Bounding an observable with 2-RDM conditions: 8 electrons in 6 orbitals of carbonyl ylide with the three bonds at C3 in one plane

Carbonyl ylide (C₂H₄O, SMILES C=[O+][CH2-], with its heavy atoms numbered from the left), with the three bonds at C3 in one plane. Bond lengths in Å: C1–O, O–C3 1.29. We keep 8 electrons in 6 localized RHF/cc-pVDZ orbitals, and freeze the other 16. Filled in the mean field: 1 = σ(O–C3), 2 = sp(O), 3 = π(C1–O–C3), 4 = p(C1) − p(C3). Empty: 5 = π*(C1–O–C3), 6 = σ*(O–C3).

H = Σ h_pq E_pq + ½ Σ (pq|rs)(E_pq E_rs − δ_qr E_ps), where E_pq = a_p†a_q + b_p†b_q, and a and b annihilate up and down electrons. Our bounds are for this finite model, defined by these rounded integrals, with h_pq = h_qp, (pq|rs) = (qp|rs) = (rs|pq) and all others zero. Repulsion integrals under 5 were replaced by their mean field. All energies are in millihartree.
h11 = −5232, h22 = −4695, h33 = −4247, h44 = −2659, h55 = −3161, h66 = −3446, h12 = −206, h16 = −612, h26 = −55, h34 = 101, h35 = 793, h45 = 135
(11|11) = 905, (11|22) = 641, (11|33) = 615, (11|44) = 380, (11|55) = 492, (11|66) = 737, (22|22) = 885, (22|33) = 614, (22|44) = 321, (22|55) = 466, (22|66) = 547, (33|33) = 597, (33|44) = 356, (33|55) = 470, (33|66) = 524, (44|44) = 373, (44|55) = 383, (44|66) = 382, (55|55) = 447, (55|66) = 465, (66|66) = 692
(12|12) = 47, (13|13) = 63, (14|14) = 14, (15|15) = 20, (16|16) = 170, (23|23) = 47, (25|25) = 27, (26|26) = 30, (34|34) = 55, (35|35) = 116, (36|36) = 24, (45|45) = 132, (46|46) = 17, (56|56) = 27
(11|12) = 6, (11|16) = 118, (11|26) = 34, (11|34) = −61, (11|35) = −139, (11|45) = −67, (22|12) = 51, (22|16) = 165, (22|35) = −194, (33|12) = 10, (33|16) = 115, (33|35) = −147, (44|12) = −9, (44|16) = −19, (44|26) = 6, (44|35) = 21, (55|16) = 42, (55|26) = 7, (55|35) = −52, (66|16) = 32, (66|26) = 31, (66|34) = −72, (66|35) = −83, (66|45) = −103
(12|16) = 16, (12|26) = 25, (12|34) = −5, (12|35) = −16, (13|14) = −21, (13|15) = −22, (13|23) = 23, (13|25) = −21, (13|36) = 17, (13|46) = 13, (13|56) = −35, (14|23) = −5, (14|25) = 6, (14|36) = 5, (14|46) = −13, (14|56) = 15, (15|23) = −14, (15|25) = 10, (15|36) = −21, (15|46) = 8, (15|56) = 7, (16|26) = −9, (16|34) = 31, (16|35) = −96, (16|45) = 52, (23|25) = −34, (23|36) = 9, (23|56) = −10, (25|36) = −6, (25|56) = 11, (26|34) = −15, (26|45) = −16, (34|45) = 80, (36|46) = −11, (46|56) = −15

We want two-sided bounds on A = n5 + n6, the number of electrons excited into π*(C1–O–C3) and σ*(O–C3), in the lowest singlet. Which conditions matter for it? The variational 2-RDM (two-electron reduced density matrix) lower bound, or bootstrap, is a semidefinite program. Its unknowns are the one- and two-body moments (expectation values), and it minimizes ⟨H⟩ under conditions that the true state meets. The moments that it finds, the minimizer, need not be those of any state. They can be taken real, and averaged over spin rotations and the changes of orbitals' signs that leave H unchanged. We start with the sum rules ⟨N⟩ = 8, ⟨E_pq N⟩ = 8⟨E_pq⟩ and ⟨S²⟩ = 0, and with ⟨O†O⟩ ≥ 0 for every O that removes two electrons (the P condition), adds two (Q) or moves one (G). To bound A, we minimize ⟨A⟩ or ⟨−A⟩ instead, with the ceiling ⟨H⟩ ≤ −19729.39, which is just above the energy of the trial state. At each step we try further conditions, going on to larger ones, up to a limit, if none gains much. We shortlist them by their results, and from that list keep the cheapest that narrows the range at least three quarters as much as the best. Tables also give the gain in the energy bound.

For orbital 1, say, α1 = a1†a1, β1 = b1†b1, α1′ = 1 − α1, n1 = E11, m1 = 2 − n1, S1 is its spin, and z1, s1 and d1 project on zero, single and double occupation. A configuration lists the number of electrons in each orbital. We compare with a trial state, here the lowest singlet eigenvector, at −19729.398. Its main configurations, with their weights rounded down, are 222200 89.6%, 222020 8.3%, 220220 0.57%, 121211 0.52%, 022202 0.30%, 122111 0.18%. Numbers are computed in floating point unless they are called proved. Proved bounds are rounded outwards. Unproved energies and gains can be off by 1 in their last digit, as we round them so that they add up. Working uses the printed numbers, an expectation value given without working uses the unrounded moments, and a 0 may be a small number rounded.

The trial state has ⟨A⟩ = 0.2074. Adding λA to H, made Hermitian, would change its energy by λ⟨A⟩ − ½χλ² to second order, with χ = 1.48 per hartree. So actual states with a small extra energy g can shift ⟨A⟩ by about √(2χg). P, Q and G bound the energy by −19731.672, which is g = 2.282 below the ceiling, and that suggests a range of ±0.0822. Diagonalizing H + λA for all λ shows that actual singlet states within that g shift it by −0.0735 and +0.0907 at most.

Step 1. The range is 0.1393 to 0.3054, a width of 0.1661. We always look at the end that is further from the trial state's value. Here that is the upper end, the minimizer of ⟨−A⟩. We show a few of the moments, rounded, in units of 10⁻⁵. We mostly pick ones that differ a lot from the trial state's, or that A or a test below depends on.
moment | meaning | trial state | minimizer
d6 | σ*(O–C3) doubly occupied | 420 | 636
m4 | holes in orbital 4 | 17136 | 26339
n5 | electrons in π*(C1–O–C3) | 19004 | 28361
n6 | electrons in σ*(O–C3) | 1740 | 2175
z4 | orbital 4 empty | 8429 | 13028
S5·S6 | spin correlation of π*(C1–O–C3) and σ*(O–C3) | −242 | −429
E54² | a pair from orbital 4 to π*(C1–O–C3) | −54903 | −66477
Against the trial state, the minimizer changes the terms of H that move no electrons by +22.91. Among the others, it saves most on moving a pair from orbital 4 to π*(C1–O–C3) (−15.28).

To find the numbered tests, we scan thousands of simple inequalities at the minimizer, and pick a few that it breaks, favouring short ones with a large estimated gain.

Erdahl's T2 condition is ⟨O†O + OO†⟩ ≥ 0 for any sum O of products of a creator followed by two annihilators. The three-body terms cancel.
(1) This tests the spins and occupations of σ(O–C3), π*(C1–O–C3) and σ*(O–C3) with the T2 operators u = b6†a5a6, v = b1†a1a5 and w = b2†a2a5, writing (u,v) for ⟨u†v + vu†⟩.
(u,u) = ⟨α5α6β6′ + α5′α6′β6⟩ = ⟨β6 + α5α6 − α5β6 − α6β6⟩ = 1087 + 382 − 668 − 636 = 165
(v,v) = ⟨α1β1′α5 + α1′β1α5′⟩ = ⟨α1′ − α1′β1′ − α1′α5 + β1′α5⟩ = 905 − 457 − 284 + 445 = 609
(w,w) = ⟨α2β2′α5 + α2′β2α5′⟩ = ⟨α2′ − α2′β2′ − α2′α5 + β2′α5⟩ = 131 − 76 − 81 + 86 = 60
(u,v) = ⟨a1†b6†b1a6⟩ = 374
(u,w) = ⟨a2†b6†b2a6⟩ = 44
(v,w) = ⟨−a1†b2†b1a2⟩ = −2
For O = 3u − 2v − 2w, (O,O) = 9(165) + 4(609) + 4(60) − 12(374) − 12(44) + 8(−2) = −871, which is impossible. The trial state gives 101.

(2) The spin of σ*(O–C3) can couple to orbital 4 only while that holds one electron, and S4·S6 is −¾ in a singlet and ¼ in a triplet. So S4·S6 ≤ ¼ s4.
⟨¼ s4 − S4·S6⟩ = ¼(282) − 194 = −123.5, which is impossible. The trial state gives 19.5.

(3) The spin of σ*(O–C3) can't pair fully with σ(O–C3) and π*(C1–O–C3) at once. They have spin j ≤ 1, and its product with a spin ½ is at least −(j + 1)/2. So S6·(S1 + S5) ≥ −s6.
⟨s6 + S1·S6 + S5·S6⟩ = 903 + (−561) + (−429) = −87, which is impossible. The trial state gives 123.

T1 is like T2, but for products of three annihilators. Three sets in braces give the orbitals for each of O's three factors. We can ask that a few orbitals have a positive reduced density matrix, with only the electron numbers and spins that the other orbitals can complete. Its higher moments are new unknowns, shared with any other condition on those orbitals. The Brillouin conditions are ⟨[H, E_pq]⟩ = 0, which holds in any eigenstate.
A condition's cost is its number of Lagrange multipliers: one for an equation or inequality, and r(r + 1)/2 for each spin block with r rows, which makes 2034 for P, Q and G.
To search for good orbitals for a type of condition, we estimate the gains of many choices for the end that we look at, solve with up to three of the most promising, and list the best for that end. Other candidates may just take the orbitals of a numbered test. In all we solve with 25 conditions, and list 10. From a long list like this one we also drop some at random, but never the best of all for that end.
condition | cost | energy gain | least ⟨A⟩ | greatest ⟨A⟩ | width
(1) alone | 1 | 0.174 | 0.1417 | 0.3016 | 0.1599
(2) alone | 1 | 0.114 | 0.1405 | 0.3030 | 0.1625
Brillouin conditions | 15 | 0.000 | 0.1393 | 0.3052 | 0.1659
(2) for every choice of orbitals | 30 | 0.136 | 0.1410 | 0.3028 | 0.1618
(3) for every choice of orbitals | 60 | 0.029 | 0.1395 | 0.3045 | 0.1650
density matrices of {2,4,6} and {3,4,6} | 182 | 0.272 | 0.1426 | 0.2985 | 0.1559
T2 on {1,2,6}†{5}{1,2,6} | 216 | 0.197 | 0.1419 | 0.3008 | 0.1589
density matrices of {2,4,6}, {3,4,6} and {4,5,6} | 273 | 0.280 | 0.1429 | 0.2982 | 0.1553
T2 on {3,4,5}†{1,6}{3,4} | 378 | 0.376 | 0.1436 | 0.2948 | 0.1512
T1 on {1,3,4}{4,5,6}{3,4,5,6} | 616 | 0.356 | 0.1436 | 0.2955 | 0.1519
The Brillouin conditions close 0% of the energy gap, and under 1% of the range. We keep T2 on {3,4,5}†{1,6}{3,4}.

Step 2. We look at the upper end, the minimizer of ⟨−A⟩. The unit is now 10⁻⁴.
moment | meaning | trial state | minimizer
m4 | holes in orbital 4 | 1714 | 2535
n5 | electrons in π*(C1–O–C3) | 1900 | 2733
n6 | electrons in σ*(O–C3) | 174 | 215
E54² | a pair from orbital 4 to π*(C1–O–C3) | −5490 | −6531
E61² | a pair from σ(O–C3) to σ*(O–C3) | −1170 | −1279

T2′ extends T2 by letting each of its two squares add its own single annihilators, on any of the same orbitals, to O. Braces limit O to some orbitals.
We solve with 26 conditions, and list 10.
condition | cost | energy gain | least ⟨A⟩ | greatest ⟨A⟩ | width
Brillouin conditions | 15 | 0.003 | 0.1437 | 0.2946 | 0.1509
T2 on {1,2} | 39 | 0.015 | 0.1439 | 0.2944 | 0.1505
density matrix of {1,2,3} | 91 | 0.057 | 0.1446 | 0.2935 | 0.1489
T2 on {3,4,5}†{6}{1,2} | 99 | 0.054 | 0.1439 | 0.2921 | 0.1482
density matrix of {1,4,5,6} | 507 | 0.490 | 0.1504 | 0.2800 | 0.1296
T2′ on {1,2,6} | 606 | 0.030 | 0.1441 | 0.2940 | 0.1499
T2 on {3,4,5}†{1,6}{3,4,5} | 837 | 0.396 | 0.1495 | 0.2834 | 0.1339
T1 on {1,3,4,5,6} | 875 | 0.177 | 0.1459 | 0.2893 | 0.1434
T2 on {1,3,4,5,6}†{1,6}{3,4,5} | 2295 | 0.396 | 0.1495 | 0.2834 | 0.1339
all of T1 | 2695 | 0.542 | 0.1521 | 0.2793 | 0.1272
We keep the density matrix of {1,4,5,6}.

Step 3. We look at the upper end, the minimizer of ⟨−A⟩.
moment | meaning | trial state | minimizer
m4 | holes in orbital 4 | 1714 | 2396
n5 | electrons in π*(C1–O–C3) | 1900 | 2596
n6 | electrons in σ*(O–C3) | 174 | 204
E54² | a pair from orbital 4 to π*(C1–O–C3) | −5490 | −6372
E61² | a pair from σ(O–C3) to σ*(O–C3) | −1170 | −1247

Doublet or quartet limits O to that spin.
We solve with 19 conditions, and list 10.
condition | cost | energy gain | least ⟨A⟩ | greatest ⟨A⟩ | width
Brillouin conditions | 15 | 0.016 | 0.1508 | 0.2795 | 0.1287
T1 on {3,4,5,6} | 220 | 0.000 | 0.1504 | 0.2800 | 0.1296
density matrix of {3,4,5,6} | 507 | 0.317 | 0.1556 | 0.2689 | 0.1133
doublet T1 on {1,6}{1,3,4,5}{3,4,5,6} | 528 | 0.038 | 0.1509 | 0.2784 | 0.1275
T1 on {1,3,4,5,6} | 875 | 0.049 | 0.1511 | 0.2781 | 0.1270
quartet T2 on {1,2,3,4,5}†{1,4,5,6}{3,4,5,6} | 1275 | 0.416 | 0.1590 | 0.2679 | 0.1089
T2 on {3,4,5,6}†{1,6}{1,3,4,5,6} | 2486 | 0.275 | 0.1558 | 0.2718 | 0.1160
all of T1 | 2695 | 0.302 | 0.1563 | 0.2709 | 0.1146
T2′ on {1,3,4,5,6}†{1,5,6}{1,3,4,5,6} | 7705 | 0.565 | 0.1619 | 0.2621 | 0.1002
T2 on {1,3,4,5,6}†{3,4,5,6}{1,3,4,5,6} | 8535 | 0.417 | 0.1585 | 0.2669 | 0.1084
We keep T2′ on {1,3,4,5,6}†{1,5,6}{1,3,4,5,6}.

Step 4. We look at the upper end, the minimizer of ⟨−A⟩.
moment | meaning | trial state | minimizer
m4 | holes in orbital 4 | 1714 | 2227
n5 | electrons in π*(C1–O–C3) | 1900 | 2426
n6 | electrons in σ*(O–C3) | 174 | 195
E54² | a pair from orbital 4 to π*(C1–O–C3) | −5490 | −6176
E34E54 | electrons from orbital 4 to π(C1–O–C3) and from orbital 4 to π*(C1–O–C3) | −141 | −202

A triangle inequality says that the probabilities of an occupation pattern on three spin orbitals and of its opposite have a nonnegative sum.
We solve with 27 conditions, and list 10.
condition | cost | energy gain | least ⟨A⟩ | greatest ⟨A⟩ | width
Brillouin conditions | 15 | 0.034 | 0.1627 | 0.2609 | 0.0982
all triangle inequalities | 440 | 0.000 | 0.1619 | 0.2621 | 0.1002
density matrix of {1,2,3,6} | 507 | 0.162 | 0.1660 | 0.2562 | 0.0902
T2′ on {2,4}†{1,5,6}{4,5,6} | 819 | 0.012 | 0.1621 | 0.2616 | 0.0995
quartet T2 on {2,3,4,5}†{1,3,5,6}{2,3,5,6} | 820 | 0.070 | 0.1638 | 0.2599 | 0.0961
T1 on {1,2,3,4,6} | 875 | 0.006 | 0.1620 | 0.2619 | 0.0999
density matrices of {1,2,3,6} and {1,2,5,6} | 1014 | 0.241 | 0.1685 | 0.2535 | 0.0850
T2′ on {1,2,3,5}†{4,6}{3,4,5,6} | 2040 | 0.086 | 0.1640 | 0.2590 | 0.0950
quartet T2 | 4095 | 0.360 | 0.1722 | 0.2485 | 0.0763
T2′ on {1,2,3,4,5}†{4,5,6}{1,2,3,4,5,6} | 12708 | 0.536 | 0.1791 | 0.2403 | 0.0612
We keep T2′ on {1,2,3,4,5}†{4,5,6}{1,2,3,4,5,6}.

For comparison, we add whole conditions to P, Q and G in place of ours.
condition | cost | energy gap | width | width with the Brillouin conditions too
all of T1 | 2695 | 1.427 | 0.1306 | 0.1305
all of T2′ | 30201 | 0.068 | 0.0300 | 0.0299

For the conditions that we kept, the Lagrange multipliers write A and −A as constants plus terms with nonnegative expectation values (sum-of-squares certificates, too long to print). Rounding them and the trial state, checking in exact arithmetic and rounding the result outwards proves 0.1790 ≤ ⟨A⟩ ≤ 0.2403.